Nine spin-½ fermions on Haldane's sphere at 2l = 8 with Gaussian repulsion, total spin 1/2

N = 9 spin-½ fermions share the 9 orbitals of one Landau level on a sphere, a finite shell with l = 4. That is the value 2l = N − 1 of the ferromagnetic ν = 1 state. With n_m the number of pairs of angular momentum 2l − m (spin triplets for odd m, singlets otherwise), and Haldane's pseudopotentials V_m as coefficients,
H = 0.728 n₀ + 0.542 n₁ + 0.413 n₂ + 0.324 n₃ + 0.263 n₄ + 0.221 n₅ + 0.193 n₆ + 0.176 n₇ + 0.168 n₈.
These are the rounded values for exp(−r²/8) in the n = 0 Landau level, with r the chord in magnetic lengths ℓ and radius √4. There is no neutralizing background. Bound the lowest energy E with total spin S = 1/2.

After allowing for any numerical error, bounds are rounded outwards (lower ones down, upper ones up), and the certificate's constant down. Gaps come from the printed numbers, and the shares of the excess are rounded to sum to 100%.

The 9 numbers n_m ≥ 0 sum to 36, of which S(S + 1)/2 + 3N(N − 2)/8 = 24 are triplets. Spread evenly over the pair states they give 14.845, the mean energy of all 8,820 states with S = S_z = 1/2. The best S = 1/2 vector in 1,070 occupation states (0.1 s) gives E ≤ 13.842. Gaps to the upper bound are given as shares of the 1.003 gained below that mean.

Minimizing ⟨H⟩ over mean n_m, under conditions that every state obeys, bounds E from below. The rank-k density multipole has the square G_k = 9 + 2 Σ R_k(m) n_m ≥ 0, where the 6j symbol in R_k(m) = 9(−1)^m{4 4 8−m; 4 4 k} makes it a polynomial in x = (8 − m)(9 − m)/40 − 1: R₁ = x, R₂ = (120 x² + 3 x − 40)/77. The spin density gives G′_k = 27 + 2 (Σ_triplet − 3 Σ_singlet) R_k n_m ≥ 0.
With G₁ alone, the minimum 13.033 has n₁ = 18/13, n₂ = 12 and n₃ = 294/13, where R₁ ≈ 0.400, 0.050, −0.250 and G₁ = 0.
With G₁ and G₂ alone, the minimum 13.728 has n₁ = 10, n₂ = 12, n₃ = 6 and n₇ = 8, where R₂ ≈ −0.255, −0.514, −0.432, 0.850 and G₁ = G₂ = 0.
With G₁, …, G₃ alone, the minimum 13.766 has n₀ = 81/32, n₁ ≈ 5.56, n₂ ≈ 9.47, n₃ ≈ 11.84 and n₇ ≈ 6.59, where R₃ ≈ 0.255, −0.509, −0.155, 0.318, −0.700 and G₁ = G₂ = G₃ = 0.
Each row gives the bound, and the multipole that its minimum violates most (relative to its constant term), both from unrounded n_m.
conditions | E ≥ | gap | worst multipole | time
G_k, k ≤ 1 | 13.033 | 81% | G₂ = −24 | <1 ms
G_k, k ≤ 2 | 13.728 | 11% | G₃ = −12 | <1 ms
G_k, k ≤ 3 | 13.766 | 7.6% | G′₅ = −9.7 | <1 ms
G_k, k ≤ 4 | 13.766 | 7.6% | G′₅ = −9.7 | <1 ms
G_k, k ≤ 5 | 13.766 | 7.6% | G′₅ = −9.7 | <1 ms
G_k, k ≤ 6 | 13.766 | 7.6% | G′₅ = −9.7 | <1 ms
G_k, k ≤ 8 | 13.766 | 7.6% | G′₅ = −10 | 1 ms
all G_k, G′_k | 13.766 | 7.6% | all ≥ 0 | 2 ms
Onsager's choice, subtracting the potential's own multipole expansion, gives 13.755 (gap 8.7%).

A rounded certificate for the full linear program subtracts
0.1625 G₁ + 0.0335 G₂ + 0.0031 G₃
from H, leaving the constant −1.79190 and pair energies ≥ 0.43212. So E ≥ 36·0.43212 − 1.79190 ≥ 13.764. The best trial state's excess of 0.078 over that sits, by unrounded values, in G₂ (71%) and G₃ (23%), with the other 6% in smaller terms. The unrounded certificate, which isn't printed, proves the stronger 13.766.

For cubic O, O†O + OO† has no three-body part, so it constrains the n_m too. Its positivity for O = a†a†a† (T1: 18 blocks up to 3×3, 20 ms) gives 13.781 (gap 6.1%). Adding O = a†a†a (T2: 24 blocks up to 9×9, 70 ms) gives 13.797 (gap 4.5%). In all, 13.797 ≤ E ≤ 13.842, with the lower bound from the run with T2, whose own certificate isn't printed.

The mean n_m at each optimum, and the structure factor from all the unrounded n_m (uncertified):
m | x | spread evenly | linear program | + T1, T2 | best trial
0 | 0.80 | 4.53 | 2.31 | 1.21 | 2.39
1 | 0.40 | 10.00 | 6.57 | 11.80 | 9.05
2 | 0.05 | 3.47 | 7.83 | 3.27 | 4.97
3 | −0.25 | 7.33 | 12.77 | 7.60 | 8.24
4 | −0.50 | 2.40 | 0 | 4.39 | 2.73
5 | −0.70 | 4.67 | 0 | 3.41 | 4.77
6 | −0.85 | 1.33 | 0.66 | 2.63 | 1.58
7 | −0.95 | 2.00 | 4.66 | 1.19 | 1.94
8 | −1.00 | 0.27 | 1.19 | 0.51 | 0.33
G_k/9 for k = 1, …, 8, linear program: 0, 0, 0, 2.69, 0.18, 0.23, 0.75, 0.44.
+ T1, T2: 0.00, 0.06, 0.38, 0.32, 0.37, 0.57, 0.85, 1.06.
Best trial: 0.00, 0.18, 0.62, 0.79, 0.70, 0.61, 0.59, 0.65.

The same conditions, spin by spin:
S | E ≥ | E ≤
1/2 | 13.797 | 13.842
3/2 | 13.794 | 13.835
5/2 | 13.788 | 13.804
7/2 | 13.779 | 13.798
9/2 | 13.768 | 13.770
So the ground state has S = 9/2.